Five protons and six neutrons in the 0f7/2 shell with a quadrupole force: bounds on the lowest I = 9/2, T = 1/2 level

Five protons and six neutrons occupy one j = 7/2 orbit, a finite basis of 16 states. In MeV,
H = −n₀ − 0.81 n₁ − 0.47 n₂ − 0.05 n₃ + 0.33 n₄ + 0.52 n₅ + 0.33 n₆ − 0.47 n₇,
where n_J counts the pairs of angular momentum J = 0, …, 7 (isospin 1 for even J, 0 for odd). The pair energies are those of a pure quadrupole–quadrupole attraction, rounded. Bound E, the lowest of the ten levels with total spin I = 9/2 and isospin T = 1/2.

Bounds are rounded outwards (lower ones down, upper ones up), and the certificate's collected terms down. Gaps and percentages come from the printed numbers.

⟨H⟩ depends only on the mean n_J ≥ 0, so minimizing it under any conditions that every state obeys bounds E from below. There are 11·10/2 = 55 pairs, so E ≥ 55·(−1) = −55. Written as a sum over pairs, T² fixes Y = n₀ + n₂ + n₄ + n₆ at T(T + 1)/2 + 3·11·9/8 = 75/2. Likewise I² fixes X = 2 n₁ + 6 n₂ + 12 n₃ + 20 n₄ + 30 n₅ + 42 n₆ + 56 n₇ at I(I + 1) + 11·9·j(j + 1) = 99/4 + 6237/4 = 1584. These sum rules give −26.60, at n₀ = 971/42, n₆ = 302/21 and n₇ = 35/2.

The square of the rank-k multipole operator (k = 2, …, 7) can't be negative. Recoupled into pairs, it is G_k = 11 + 2 Σ R_k(J) n_J ≥ 0, with R_k(J) = −8(−1)^J{7/2 7/2 J; 7/2 7/2 k} (a 6j symbol). The isovector one (k ≥ 1) is G′_k = 33 + 2 (Σ_(J even) − 3 Σ_(J odd)) R_k(J) n_J ≥ 0. The five holes form pairs too. In a channel of w = 2J + 1 (singlet) or 3(2J + 1) (triplet) states, reordering the operators counts h_J = n_J + w(1 − 2·11/16) ≥ 0 of them, so n₀ ≥ 9/8, n₁ ≥ 9/8, n₂ ≥ 45/8, n₃ ≥ 21/8, n₄ ≥ 81/8, n₅ ≥ 33/8, n₆ ≥ 117/8 and n₇ ≥ 45/8. The SO(5) quasi-spin Casimir gives n₀ = [(11 − v)(11 − v)/4 + t(t + 1) − 3/4]/8 at seniority v and reduced isospin t. State counting allows (v, t) = (3, 3/2), (3, 1/2) and (5, 1/2), with n₀ = 19/8, 2 and 9/8, so n₀ ≤ 19/8.

Of these 22 inequalities the minimum violates 14. Each step imposes the violated one that raises the bound most. Only the closest runners-up are named, and bounds come from the unrounded minima.
1. G₇ = 11 − (12870 n₀ − 10010 n₁ + 6006 n₂ − 2730 n₃ + 910 n₄ − 210 n₅ + 30 n₆ − 2 n₇)/6435 is −35.3 there. Imposing G₇ ≥ 0 gives E ≥ −14.87, at n₀ ≈ 12.11, n₁ ≈ 8.57, n₆ ≈ 25.39 and n₇ ≈ 8.93. In its place, G′₃ (which was −50) would give −16.79, G′₁ (which was −85) would give −18.08 and n₀ ≤ 19/8 would give −18.37.
2. G′₂ = 33 + (210 n₀ − 510 n₁ + 98 n₂ − 30 n₃ − 70 n₄ + 330 n₅ − 70 n₆ − 294 n₇)/105 is −26.3 there. Imposing G′₂ ≥ 0 gives E ≥ −8.78, at n₁ ≈ 4.03, n₂ ≈ 18.53, n₅ ≈ 3.31, n₆ ≈ 18.97 and n₇ ≈ 10.16. In its place, n₅ ≥ 33/8 would give −9.13, G′₇ (which was −31) would give −10.08 and n₄ ≥ 81/8 would give −10.87.
3. Imposing n₄ ≥ 81/8 gives E ≥ −4.33, at n₁ ≈ 2.42, n₂ ≈ 14.36, n₄ = 81/8, n₅ ≈ 3.87, n₆ ≈ 13.02 and n₇ ≈ 11.21. In its place, G₃ (which was −11) would give −6.01.
4. Imposing n₃ ≥ 21/8 gives E ≥ −3.64, at n₁ ≈ 1.34, n₂ ≈ 13.71, n₃ = 21/8, n₄ = 81/8, n₅ ≈ 2.56, n₆ ≈ 13.67 and n₇ ≈ 10.97. In its place, G′₁ (which was −27) would give −4.31.
5. Imposing n₅ ≥ 33/8 gives E ≥ −2.56, at n₀ ≈ 8.06, n₁ ≈ 3.46, n₃ = 21/8, n₄ = 81/8, n₅ = 33/8, n₆ ≈ 19.32 and n₇ ≈ 7.29. In its place, G′₁ (which was −21) would give −3.62.
6. Imposing n₀ ≤ 19/8 gives E ≥ −1.82, at n₀ = 19/8, n₁ ≈ 1.71, n₂ ≈ 9.27, n₃ = 21/8, n₄ = 81/8, n₅ = 33/8, n₆ ≈ 15.73 and n₇ ≈ 9.04. In its place, G₃ (which was −15) would give −1.90.
7. G′₁ = 33 − (126 n₀ − 354 n₁ + 102 n₂ − 234 n₃ + 46 n₄ − 18 n₅ − 42 n₆ + 294 n₇)/63 is −5.3 there. Imposing G′₁ ≥ 0 gives E ≥ −1.49, at n₀ = 19/8, n₁ ≈ 2.10, n₂ ≈ 8.68, n₃ = 21/8, n₄ = 81/8, n₅ = 33/8, n₆ ≈ 16.32 and n₇ ≈ 8.65.
Now all 22 hold, and G₇ and G′₂ are no longer tight. For a certificate, subtract the conditions with rounded multipliers, collect terms, and give all 55 pairs the lowest coefficient:
H ≥ H − 0.48889 h₄ − 0.69704 h₃ − 1.1537 h₅ − 0.39667 (19/8 − n₀) − 0.062708 G′₁ − 0.72093 (Y − 75/2) − 0.018241 (X − 1584)
≥ 64.4559 − 1.1989 n₀ − 1.1989 n₁ − 1.1989 n₂ − 1.1989 n₃ − 1.1989 n₄ − 1.1989 n₅ − 1.1989 n₆ − 1.1989 n₇
≥ 64.4559 − 55·1.1989 ≥ −1.49.
Leaving out one group at a time, the linear program falls to −3.85 without the hole pairs, to −1.82 without the G′_k and to −1.59 without seniority, and can spare the even-rank G_k or the odd-rank G_k.

Trial states in this sector bound E from above. The best I = 9/2, T = 1/2 vector in 86 determinants (20 ms), with n_J ≈ 1.76, 1.73, 8.14, 3.37, 11.40, 4.29, 16.20, 8.11, gives E ≤ 0.37. (A state of greatest G₂ does as well, to two decimals.) The best vector's excess of 1.86 MeV over −1.49 comes from the certificate's terms (multiplier times value in the unrounded state), led by 0.48889·1.27 for h₄ (33%), 0.69704·0.743 for h₃ (28%), 0.062708·4.39 for G′₁ (15%), 0.39667·0.614 for (19/8 − n₀) (13%) and 1.1537·0.163 for h₅ (10%). The other 1% is rounding.

For O of the form a†a†a† (T1) or a†a†a (T2), the three-body terms of O†O + OO† ≥ 0 cancel, which leaves 37 matrix conditions on the n_J, of size ≤ 8. Step 7 violates eight, above all T2 at rank 1/2 and isospin 1/2. That one implies −110 n₀ − 98 n₁ − 6 n₂ + 121 n₃ + 117 n₄ − 16 n₅ − 81 n₆ + 39 n₇ ≥ 0, where step 7 has −67, and this cut alone gives −1.27. With all 37, a minimum (uncertified) has n_J ≈ 2.38, 1.92, 8.14, 3.10, 10.50, 4.13, 16.48, 8.36.
conditions | E ≥ | gap | time
sum rules | −26.60 | 940% | <1 ms
linear program | −1.49 | 65% | 2 ms
+ T1 | −1.49 | 65% | 20 ms
+ T2 | −0.80 | 41% | 40 ms
Gaps to the upper bound are shares of the 2.87 MeV of binding below 3.24, the mean energy of all T = 1/2 states. So −0.80 ≤ E ≤ 0.37 MeV, with the lower bound from the T2 row, whose own certificate isn't printed.

Adding ⟨H⟩ ≤ 0.37 and extremizing each n_J encloses its mean in the true lowest state.
J | linear program | + T1, T2
0 | 1.12 to 2.38 | 1.12 to 2.38
1 | 1.12 to 3.26 | 1.20 to 2.72
2 | 6.00 to 10.15 | 6.79 to 9.93
3 | 2.62 to 4.55 | 2.62 to 4.37
4 | 10.12 to 13.89 | 10.12 to 12.47
5 | 4.12 to 5.73 | 4.12 to 5.22
6 | 14.85 to 17.99 | 15.77 to 17.29
7 | 7.33 to 8.66 | 7.63 to 8.37